Binary alloy on the fcc lattice, with V₁, V₃ and W

The infinite fcc lattice consists of the integer points (x, y, z) with x + y + z even, with metric R² = x² + y² + z². Each site has an occupation n = 0 or 1, and H = Σ V nᵢnⱼ + Σ W nᵢnⱼnₖ, counting each pair once, with couplings labelled by symmetry class. A solute atom has n = 1, and a host atom n = 0. W acts on every image of the right triangle (0,0,0), (2,0,0), (1,1,0) (12 per site).

class | R² | example | pairs per site
1 | 2 | (0,0,0) to (1,1,0) | 6
3 | 6 | (0,0,0) to (2,1,1) | 12

Bound the least energy per site E₀ at each concentration θ from 0 to 1, for (V₁, V₃, W) = (20, 5, −3), (6, 1, −3), (6, −2, 1) and (12, 13, −5).

With spatial averages θ = ⟨n⟩, P = ⟨nᵢnⱼ⟩ and T = ⟨nᵢnⱼnₖ⟩, the energy per site is E = 6V₁P₁ + 12V₃P₃ + 12WT. An inequality that holds in every state of a small cluster can be averaged over all the cluster's symmetry images. That makes it a linear constraint on these moments in any configuration, periodic or not. Below, a, b, c, … are the values on a cluster's sites, in order, and brackets give the classes of their pairs. Coexisting domains of two structures attain the chord between their points (θ, E). Kanamori's method proves a chord to be E₀ by writing E minus the chord as a sum of nonnegative terms.

For (20, 5, −3), E = 120P₁ + 60P₃ − 36T. A search of periodic cells suggests these structures, with moments (θ, P₁, P₃, T):
I: the pure host; (0, 0, 0, 0); E = 0
II: solute atoms only at (0,0,0), with periods (2,0,0), (0,2,0), (0,0,2) (4-site cell, L1₂ order); (1/4, 0, 0, 0); E = 0
III: solute atoms only where y ≡ 0 mod 2 (2-site cell, L1₀ order); (1/2, 1/6, 1/6, 1/6); E = 24
IV: host atoms only at (0,0,0), with periods (2,0,0), (0,2,0), (0,0,2) (4-site cell, L1₂ order); (3/4, 1/2, 1/2, 1/2); E = 72
V: the pure solute; (1, 1, 1, 1); E = 144

On the right triangle a (0,0,0), b (2,0,0), c (1,1,0) [ac, bc in class 1; abc in T], ⟨ac(1−b) + bc(1−a)⟩ = 2P₁ − 2T, so L₁ = P₁ − T ≥ 0.
Chord I–II is exact, as E = 36L₁ + 84P₁ + 60P₃ ≥ 0.
On the tetrahedron a (0,−1,−1), b (2,0,0), c (1,1,0), d (1,0,1) [bc, bd, cd in class 1; ab, ac, ad in 3], the integer N = a+b+c+d has ⟨N⟩ = 4θ and ⟨N²⟩ = 4θ + 6P₁ + 6P₃, so (N−1)(N−2) ≥ 0 gives L₂ = 1 − 4θ + 3P₁ + 3P₃ ≥ 0.
On the regular tetrahedron a (0,0,0), b (1,1,0), c (1,0,1), d (0,1,1) [all pairs in class 1], N = a+b+c+d has ⟨N⟩ = 4θ and ⟨N²⟩ = 4θ + 12P₁, so (N−1)(N−2) ≥ 0 gives L₃ = 1 − 4θ + 6P₁ ≥ 0.
Chord II–III is exact, as E − (96θ − 24) = 36L₁ + 20L₂ + 4L₃ ≥ 0.
On the sites of L₂, N = a+b+c+d has ⟨N⟩ = 4θ and ⟨N²⟩ = 4θ + 6P₁ + 6P₃, so (N−2)(N−3) ≥ 0 gives L₄ = 3 − 8θ + 3P₁ + 3P₃ ≥ 0.
On the sites of L₃, N = a+b+c+d has ⟨N⟩ = 4θ and ⟨N²⟩ = 4θ + 12P₁, so (N−2)(N−3) ≥ 0 gives L₅ = 3 − 8θ + 6P₁ ≥ 0.
Chord III–IV is exact, as E − (192θ − 72) = 36L₁ + 20L₄ + 4L₅ ≥ 0.
On (0,0,0), (2,1,1) [in class 3], L₆ = ⟨(1−a)(1−b)⟩ = 1 − 2θ + P₃ ≥ 0.
On (0,0,0), (1,1,0) [in class 1], L₇ = ⟨(1−a)(1−b)⟩ = 1 − 2θ + P₁ ≥ 0.
Chord IV–V is exact, as E − (288θ − 144) = 36L₁ + 60L₆ + 84L₇ ≥ 0.

The formation energies E − 144θ are −36 (II), −48 (III) and −36 (IV). A linear program at fixed θ also bounds E₀, starting from the range that the one-site moment leaves each term alone (Fréchet's inequalities). The table gives its bound at the θ of II, III and IV as larger clusters are admitted, and the worst gap there, relative to the 33/2 by which III beats a random arrangement with the same θ, which has E = 81/2.

θ | 1/4 | 1/2 | 3/4 | gap
each term alone (Fréchet) | −9 | −18 | 63 | 255%
plus L on ≤ 3 sites | 0 | 0 | 72 | 145%
plus L on ≤ 4 sites | 0 | 24 | 72 | 0

For (6, 1, −3), E = 36P₁ + 12P₃ − 36T. The candidates are:
I: θ = 0, E = 0
VI: solute atoms only where z ≡ 0 mod 3 (3-site cell, space group I4/mmm); (1/3, 1/9, 0, 1/9); E = 0
III: θ = 1/2, E = 2
IV: θ = 3/4, E = 6
V: θ = 1, E = 12

Chord I–VI is exact, as E = 36L₁ + 12P₃ ≥ 0.
On (1,2,−1), (0,0,0), (2,1,1) [all pairs in class 3], (a+b+c−1)(a+b+c−2) ≥ 0 gives L₈ = 1 − 3θ + 3P₃ ≥ 0.
Chord VI–III is exact, as E − (12θ − 4) = 36L₁ + 4L₈ ≥ 0.
On a (1,0,−1), b (1,−1,0), c (0,0,0), d (2,0,0), e (1,1,0), f (1,0,1), g (0,1,1), add these lines, whose means follow the arrows:
  c + e + f − 2g − 3(a + b + d) → −8θ
  4(ab + ad + bd) + ce + cf + ef − 2(cg + eg + fg) → 9P₁
  3(ag + bg + dg) → 9P₃
  −2(abe + abf + acd + adf + bcd + bde) → −12T
Over 2⁷ states the least sum is −3, so L₉ = 3 − 8θ + 9P₁ + 9P₃ − 12T ≥ 0.
Chord III–IV is exact, as E − (16θ − 6) = 24L₁ + L₄ + L₉ ≥ 0.
Chord IV–V is exact, as E − (24θ − 12) = 36L₁ + 12L₆ ≥ 0.
The formation energies E − 12θ are −4 (VI), −4 (III) and −3 (IV). At θ = 3/4 the linear program's bound, with Fréchet's inequalities always kept, drops from 6 to 9/4 without L₁. No other single L matters there.

For (6, −2, 1), E = 36P₁ − 24P₃ + 12T. The candidates are:
I: θ = 0, E = 0
VII: solute atoms only where 2x + z ≡ 0 mod 4 (4-site cell, D0₂₂ order); (1/4, 0, 1/12, 0); E = −2
VIII: solute atoms only where x − z ≡ 0 mod 3 (3-site cell, space group Immm); (1/3, 1/18, 1/6, 0); E = −2
IX: solute atoms only where 2x + z ≡ 0, 1 mod 4 (4-site cell, chalcopyrite-like order); (1/2, 1/6, 1/3, 1/12); E = −1
X: host atoms only where x − z ≡ 0 mod 3 (3-site cell, space group Immm); (2/3, 7/18, 1/2, 2/9); E = 14/3
XI: host atoms only where 3x + 5y − z ≡ 0 mod 12 (6-site cell, space group C2/m); (5/6, 2/3, 13/18, 1/2); E = 38/3
V: θ = 1, E = 24

On the sites of L₂, N = b+c+d−a has ⟨N⟩ = 2θ and ⟨N²⟩ = 4θ + 6P₁ − 6P₃, so N(N−1) ≥ 0 gives L₁₀ = θ + 3P₁ − 3P₃ ≥ 0.
Chord I–VII is exact, as E + 8θ = 8L₁₀ + 12P₁ + 12T ≥ 0.
Chord VII–VIII is exact, as E + 2 = 2L₃ + 8L₁₀ + 12T ≥ 0.
On a (0,0,0), b (2,0,0), c (1,1,0), d (0,2,0), e (2,2,0), f (1,0,1), g (0,1,1), k (2,1,1), l (1,2,1), m (1,1,2), add:
  2(a + b + d + e) − (f + g + k + l) − 2c → 2θ
  3(fm + gm + km + lm) + 2(fg + fk + gl + kl) + cf + cg + ck + cl → 24P₁
  −2(ak + al + am + bg + bl + bm + df + dk + dm + ef + eg + em) → −24P₃
  abf + adg + bek + cfm + cgm + ckm + clm + del + fgk + fgl + fkl + gkl → 12T
Over 2¹⁰ states the least sum is −2, so L₁₁ = 1 + θ + 12P₁ − 12P₃ + 6T ≥ 0.
Chord VIII–IX is exact, as E − (6θ − 4) = 2L₃ + 2L₁₁ ≥ 0.
On a (1,0,−1), b (0,1,−1), c (1,−1,0), d (0,0,0), e (2,0,0), f (−1,1,0), g (1,1,0), k (0,2,0), l (1,0,1), m (0,1,1), add:
  3(a + b + l + m) − 8(c + d + e + f + g + k) → −36θ
  6(ce + fk) + 4(ac + ae + bf + bk + cl + dg + el + fm + km) + 2(cd + df + eg + gk) − 4(ab + lm) → 48P₁
  −4(af + ak + bc + be + cm + em + fl + kl) − 8(am + bl) → −48P₃
  2(acl + adl + ael + agl + bdm + bfm + bgm + bkm) + acg + ade + bdk + bfg + cgl + del + dkm + fgm → 24T
Over 2¹⁰ states the least sum is −24, so L₁₂ = 2 − 3θ + 4P₁ − 4P₃ + 2T ≥ 0.
Chord IX–X is exact, as E − (34θ − 18) = 2L₅ + 6L₁₂ ≥ 0.
On the sites of L₂, N = b+c+d−a has ⟨N⟩ = 2θ and ⟨N²⟩ = 4θ + 6P₁ − 6P₃, so (N−1)(N−2) ≥ 0 gives L₁₃ = 1 − θ + 3P₁ − 3P₃ ≥ 0.
On the regular octahedron a (1,0,−1), b (1,−1,0), c (0,0,0), d (2,0,0), e (1,1,0), f (1,0,1), add:
  −10(a + b + c + d + e + f) → −60θ
  2(ab + ac + ad + ae + bc + bd + bf + ce + cf + de + df + ef) → 24P₁
  abe + abf + acd + acf + adf + aef + bcd + bce + bde + bef + cde + cdf → 12T
Over 2⁶ states the least sum is −28, so L₁₄ = 7 − 15θ + 6P₁ + 3T ≥ 0.
On the sites of L₁₂, add:
  6(a + b + l + m) − 6(d + g) − 9(c + e + f + k) → −24θ
  6(ac + ae + bf + bk + ce + cl + el + fk + fm + km) − 6(ab + lm) → 48P₁
  −6(af + ak + bc + be + cm + em + fl + kl) − 12(am + bl) → −72P₃
  2(acl + adl + ael + agl + bdm + bfm + bgm + bkm) + cde + cdg + ceg + deg + dfg + dfk + dgk + fgk → 24T
Over 2¹⁰ states the least sum is −28, so L₁₅ = 7 − 6θ + 12P₁ − 18P₃ + 6T ≥ 0.
Chord X–XI is exact, as E − (48θ − 82/3) = 4L₁₃ + (8/3)L₁₄ + (2/3)L₁₅ ≥ 0.
On the sites of L₁, L₁₆ = ⟨c(1−a)(1−b)⟩ = θ − 2P₁ + T ≥ 0.
Chord XI–V is exact, as E − (68θ − 44) = 36L₇ + 8L₁₃ + 12L₁₆ ≥ 0.
The formation energies E − 24θ are −8 (VII), −10 (VIII), −13 (IX), −34/3 (X) and −22/3 (XI).

For (12, 13, −5), E = 72P₁ + 156P₃ − 60T. The candidates are:
I: θ = 0, E = 0
II: θ = 1/4, E = 0
VI: θ = 1/3, E = 4/3
III: θ = 1/2, E = 28
XII: host atoms only where z ≡ 0 mod 3 (3-site cell, space group I4/mmm); (2/3, 4/9, 1/3, 1/3); E = 64
IV: θ = 3/4, E = 84
V: θ = 1, E = 168

Chord I–II is exact, as E = 60L₁ + 12P₁ + 156P₃ ≥ 0.
Chord II–VI is exact, as E − (16θ − 4) = 60L₁ + 4L₂ + 144P₃ ≥ 0.
Chord VI–III is exact, as E − (160θ − 52) = 60L₁ + 4L₂ + 48L₈ ≥ 0.
On a (1,0,−1), b (0,1,−1), c (1,−1,0), d (0,0,0), e (2,0,0), f (−1,1,0), g (0,2,0), k (0,−1,1), l (−1,0,1), m (0,0,2), add:
  2d − 2(a + b + c + e + f + g + k + l + m) → −16θ
  ae + bg + ce + fg + km + lm → 6P₁
  af + ag + ak + bc + be + bl + cl + cm + ek + fk + fm + gl → 12P₃
  −(ade + bdg + cde + dfg + dkm + dlm) → −6T
Over 2¹⁰ states the least sum is −6, so L₁₇ = 3 − 8θ + 3P₁ + 6P₃ − 3T ≥ 0.
Chord III–XII is exact, as E − (216θ − 80) = 4L₄ + 8L₈ + 20L₁₇ ≥ 0.
Chord XII–IV is exact, as E − (240θ − 96) = 4L₄ + 24L₆ + 20L₁₇ ≥ 0.
Chord IV–V is exact, as E − (336θ − 168) = 60L₁ + 156L₆ + 12L₇ ≥ 0.
The formation energies E − 168θ are −42 (II), −164/3 (VI), −56 (III), −48 (XII) and −42 (IV). At θ = 1/3 the linear program's bound drops from 4/3 to 2/3 without L₂. No other single L matters there.

The searches whose results were kept took 3 s.